The anatomy of a DQG certificate for H₃SiAsH₂ with Si–H1 and Si–H3 at 2.2 Å, (6e, 6o)

The model geometry is Cs, with these bond lengths in Å: Si–As 2.37; Si–H1, Si–H3 1.49; Si–H2 1.49; As–H4, As–H5 1.52. Angles: H2–Si–As 114°, H1–Si–As 108°, H4–As–Si 92°. Dihedrals: H2–Si–As–H4 −46°, H1–Si–As–H4 75°, H3–Si–As–H4 −167°. From there Si–H1 and Si–H3 are set to 2.2 Å, the pieces moving rigidly. H is the Coulomb Hamiltonian of 6 electrons in the 6 natural orbitals of a ¹A′ CASSCF/cc-pVDZ solution, with 23 inner orbitals (17 a′, 6 a″) kept full. This finite model is defined by its integrals in double precision, and its lower bounds say nothing about the continuum.

Orbitals (Cs labels; main atomic weights):
1 (a′): σ(Si–H2); H2 1s 51%, Si 3p 26%
2 (a′): σ(Si–H1, Si–H3); H1/H3 1s 49%, Si 3p 31%
3 (a″): σ(Si–H1, Si–H3); H1/H3 1s 60%, Si 3p 39%
4 (a′): σ*(Si–H1, Si–H3); H1/H3 1s 51%, Si 3p 22%
5 (a″): σ*(Si–H1, Si–H3); Si 3p 56%, H1/H3 1s 40%
6 (a′): σ*(Si–H2); H2 1s 42%, Si 3p 41%

The determinant Φ with occupations |222000⟩ lies at −2525.8478 hartree. E is H's lowest singlet eigenvalue, in millihartree (mEh) from there, and −E will be called the correlation energy. Which spin and symmetry blocks of the D, Q and G conditions carry the lower bound, and which squares hold its slack?

Energy bounds are rounded outwards (lower ones down, upper ones up). The gaps and percentages that follow come from the printed numbers, except the channels' shares in Φ and Ψ, which are rounded to add up to 100%.

⟨H⟩ is linear in the one- and two-electron density matrices (the moments), so its minimum under conditions that every state obeys is a lower bound, here certified in interval arithmetic. The minimizing moments are called the optimum. With annihilators a, occupations n = a†a and their total N, ⟨B†B⟩ ≥ 0 for any linear combination B of monomials aa (D), a†a† (Q) or a†a (G). For aaa (T1) or a†aa (T2), the three-electron terms cancel in ⟨B†B + BB†⟩ ≥ 0. T2′ is ⟨B†B + CC†⟩ ≥ 0, where C is of type a†aa and B adds single annihilators to it. The moments are spin-invariant, and obey the sum rules ⟨X(N − 6)⟩ = ⟨XS_z⟩ = 0 for X = 1 or a†a. So the 6 electrons form 6 singlet and 9 triplet pairs, as do the 6 holes. The singlet operators are P(p,q) = (a_p↑a_q↓ + a_q↑a_p↓)/√2, P(p,p) = a_p↑a_p↓ and C(p,q) = (a†_p↑a_q↑ + a†_p↓a_q↓)/√2, and the triplets are represented by R(p,q) = a_p↑a_q↑ and M(p,q) = a†_p↑a_q↓. Each condition thus splits into a singlet and a triplet channel, which are matrices with a row for each operator.

Full CI (95 ¹A′ functions) gives a state Ψ with the leading weights |222000⟩ 0.886, |211110⟩ 0.046, |220200⟩ 0.020, |202200⟩ 0.018, |220020⟩ 0.012, |022002⟩ 0.0062 and occupations 1.980, 1.902, 1.883, 0.131, 0.085, 0.019. Ψ proves E ≤ −81.4689 and is numerically exact, so a lower bound's gap to that is its own slack. DQG gives E ≥ −84.91 in 0.07 s, a gap of 3.4411 mEh, or 4.2% of the correlation energy.

The multipliers found write H − L = Σ w B†B, with L the bound and w ≥ 0 in mEh, up to the sum rules and the spin average. So in Φ the squares add up to −L = 84.91 mEh. These are the largest, with the leading terms of each normalized B (all such details are uncertified).
block | terms of B that annihilate Φ | its other terms | w | ⟨B†B⟩ in Φ | product
G singlet A′ | 0.58 C(1,6) + 0.52 C(3,5) + 0.51 C(2,4) + … | 0.15 C(4,2) + 0.14 C(5,3) − 0.09 C(1,1) + 0.08 C(3,3) + 0.07 C(6,1) + … | 426 | 0.049 | 20.9
G singlet A″ | 0.51 C(4,5) + 0.46 C(3,4) + 0.45 C(2,3) + … | 0.10 C(4,3) + 0.06 C(5,2) + … | 685 | 0.013 | 8.91
G triplet A′ | 0.95 M(1,6) + 0.24 M(2,6) + … | −0.09 M(6,1) + 0.03 M(4,1) − 0.03 M(6,2) − 0.03 M(5,3) + … | 579 | 0.011 | 6.37
Q singlet A′ | 0.64 P†(2,2) + 0.63 P†(3,3) − 0.29 P†(1,2) + … | 0.19 P†(4,4) + 0.13 P†(5,5) + 0.03 P†(4,6) + … | 112 | 0.054 | 6.05
That is 50% of the sum.

In Ψ they add up to the gap, and the bound would be exact if every B annihilated Ψ. These are the largest there.
block | terms of B that annihilate Φ | its other terms | w | ⟨B†B⟩ in Ψ | product
G singlet A″ | 0.58 C(5,6) + 0.51 C(1,5) − 0.42 C(1,3) + … | −0.04 C(5,2) + 0.02 C(6,3) + … | 51.2 | 0.0078 | 0.399
G singlet A″ | 0.67 C(2,5) + 0.41 C(3,4) − 0.33 C(2,3) + … | 0.13 C(4,3) + 0.08 C(5,2) − 0.03 C(5,1) | 143 | 0.0021 | 0.300
G triplet A′ | 0.95 M(1,6) + 0.24 M(2,6) + … | −0.09 M(6,1) + 0.03 M(4,1) − 0.03 M(6,2) − 0.03 M(5,3) + … | 579 | 0.00046 | 0.266
G singlet A′ | 0.58 C(1,6) + 0.52 C(3,5) + 0.51 C(2,4) + … | 0.15 C(4,2) + 0.14 C(5,3) − 0.09 C(1,1) + 0.08 C(3,3) + 0.07 C(6,1) + … | 426 | 0.00050 | 0.213
That is 34% of the sum.

Each channel's share of those two sums, over all its squares before rounding, and the bound without it:
channel | rows | in Φ | in Ψ | E ≥ without it | factor on the gap
D singlet | 21 | 12% | 14% | −86.63 | ×1.50
D triplet | 15 | < 1% | 2% | −84.98 | ×1.02
Q singlet | 21 | 16% | 15% | −86.37 | ×1.42
Q triplet | 15 | < 1% | 1% | −84.91 | ×1.00
G singlet | 36 | 49% | 39% | −130.9 | ×14.4
G triplet | 36 | 23% | 29% | −86.95 | ×1.59

Without the G singlet, the optimum violates G, for example on orbitals 2, 3 [σ(Si–H1, Si–H3)] and 4, 5 [σ*(Si–H1, Si–H3)]. Take B₁ = a†₅↓a₃↓, B₂ = a†₃↑a₅↑ and B₃ = a†₂↑a₄↑.
rounded mean of | Ψ | optimum
B₁†B₁ = n₃↓(1−n₅↓) = n₃↓ − n₃↓n₅↓ | 0.926 | 0.928
B₂†B₂ = (1−n₃↑)n₅↑ = n₅↑ − n₃↑n₅↑ | 0.027 | 0.070
B₃†B₃ = (1−n₂↑)n₄↑ = n₄↑ − n₂↑n₄↑ | 0.033 | 0.069
B₁†B₂ = a†₃↓a₅↓a†₃↑a₅↑ = a†₃↑a†₃↓a₅↓a₅↑ | −0.111 | −0.253
B₁†B₃ = a†₃↓a₅↓a†₂↑a₄↑ = a†₂↑a†₃↓a₅↓a₄↑ | −0.110 | −0.252
B₂†B₃ = a†₅↑a₃↑a†₂↑a₄↑ = −a†₂↑a†₅↑a₄↑a₃↑ | 0.027 | 0.000
For B = B₁ + 2B₂ + 2B₃, the last column gives ⟨B†B⟩ = 0.928 + 4×0.070 + 4×0.069 − 4×0.253 − 4×0.252 + 8×0.000 = −0.536, against 0.498 in Ψ.

Without the G triplet, the optimum violates G, for example on orbitals 2, 3 [σ(Si–H1, Si–H3)] and 4, 5 [σ*(Si–H1, Si–H3)]. Take B₁ = a†₅↑a₃↓, B₂ = a†₄↑a₂↓ and B₃ = a†₂↑a₄↓.
rounded mean of | Ψ | optimum
B₁†B₁ = n₃↓(1−n₅↑) = n₃↓ − n₃↓n₅↑ | 0.925 | 0.933
B₂†B₂ = n₂↓(1−n₄↑) = n₂↓ − n₂↓n₄↑ | 0.917 | 0.927
B₃†B₃ = (1−n₂↑)n₄↓ = n₄↓ − n₂↑n₄↓ | 0.032 | 0.041
B₁†B₂ = a†₃↓a₅↑a†₄↑a₂↓ = −a†₃↓a†₄↑a₅↑a₂↓ | 0.025 | 0.021
B₁†B₃ = a†₃↓a₅↑a†₂↑a₄↓ = a†₂↑a†₃↓a₅↑a₄↓ | 0.104 | 0.113
B₂†B₃ = a†₂↓a₄↑a†₂↑a₄↓ = −a†₂↑a†₂↓a₄↓a₄↑ | 0.132 | 0.180
For B = B₁ + 2B₂ − 9B₃, the last column gives ⟨B†B⟩ = 0.933 + 4×0.927 + 81×0.041 + 4×0.021 − 18×0.113 − 36×0.180 = −0.468, against 0.661 in Ψ.

Without the D singlet, the optimum violates D, for example on orbitals 2, 3 [σ(Si–H1, Si–H3)] and 4 [σ*(Si–H1, Si–H3)]. Take B₁ = a₂↓a₂↑, B₂ = a₃↓a₃↑ and B₃ = a₄↓a₄↑.
rounded mean of | Ψ | optimum
B₁†B₁ = n₂↑n₂↓ | 0.927 | 0.928
B₂†B₂ = n₃↑n₃↓ | 0.918 | 0.920
B₃†B₃ = n₄↑n₄↓ | 0.041 | 0.036
B₁†B₂ = a†₂↑a†₂↓a₃↓a₃↑ | 0.026 | 0.029
B₁†B₃ = a†₂↑a†₂↓a₄↓a₄↑ | −0.132 | −0.149
B₂†B₃ = a†₃↑a†₃↓a₄↓a₄↑ | −0.137 | −0.136
For B = B₁ + B₂ + 6B₃, the last column gives ⟨B†B⟩ = 0.928 + 0.920 + 36×0.036 + 2×0.029 − 12×0.149 − 12×0.136 = −0.218, against 0.145 in Ψ.

Without the Q singlet, the optimum violates Q, for example on orbitals 2 [σ(Si–H1, Si–H3)] and 4 [σ*(Si–H1, Si–H3)]. Take B₁ = a†₄↑a†₄↓ and B₂ = a†₂↑a†₂↓.
rounded mean of | Ψ | optimum
B₁†B₁ = (1−n₄↑)(1−n₄↓) = 1 − n₄↑ − n₄↓ + n₄↑n₄↓ | 0.910 | 0.910
B₂†B₂ = (1−n₂↑)(1−n₂↓) = 1 − n₂↑ − n₂↓ + n₂↑n₂↓ | 0.025 | 0.010
B₁†B₂ = a₄↓a₄↑a†₂↑a†₂↓ = a†₂↑a†₂↓a₄↓a₄↑ | −0.132 | −0.147
In the last column the cross term's size exceeds the Cauchy–Schwarz limit √(0.910×0.010) = 0.095. For B = B₁ + 5B₂, ⟨B†B⟩ = 0.910 + 25×0.010 − 10×0.147 = −0.310, against 0.215 in Ψ.

Dropping a single symmetry block of G gives these lower bounds, and factors on the gap.
symmetry | rows | singlet | triplet
A′ | 20 | −130.8 (×14.3) | −86.86 (×1.57)
A″ | 16 | −87.85 (×1.85) | −85.33 (×1.12)

Adding three-index channels to DQG, one at a time:
added | rows | E ≥ | gap closed | seconds
T1 doublet | 70 | −82.044 | 83% | 0.1
T1 quartet | 20 | −84.37 | 16% | 0.07
T2′ doublet | 222 | −81.5119 | 99% | 0.4
T2′ quartet | 90 | −82.074 | 82% | 0.1
all four | 402 | −81.5112 | 99% | 0.5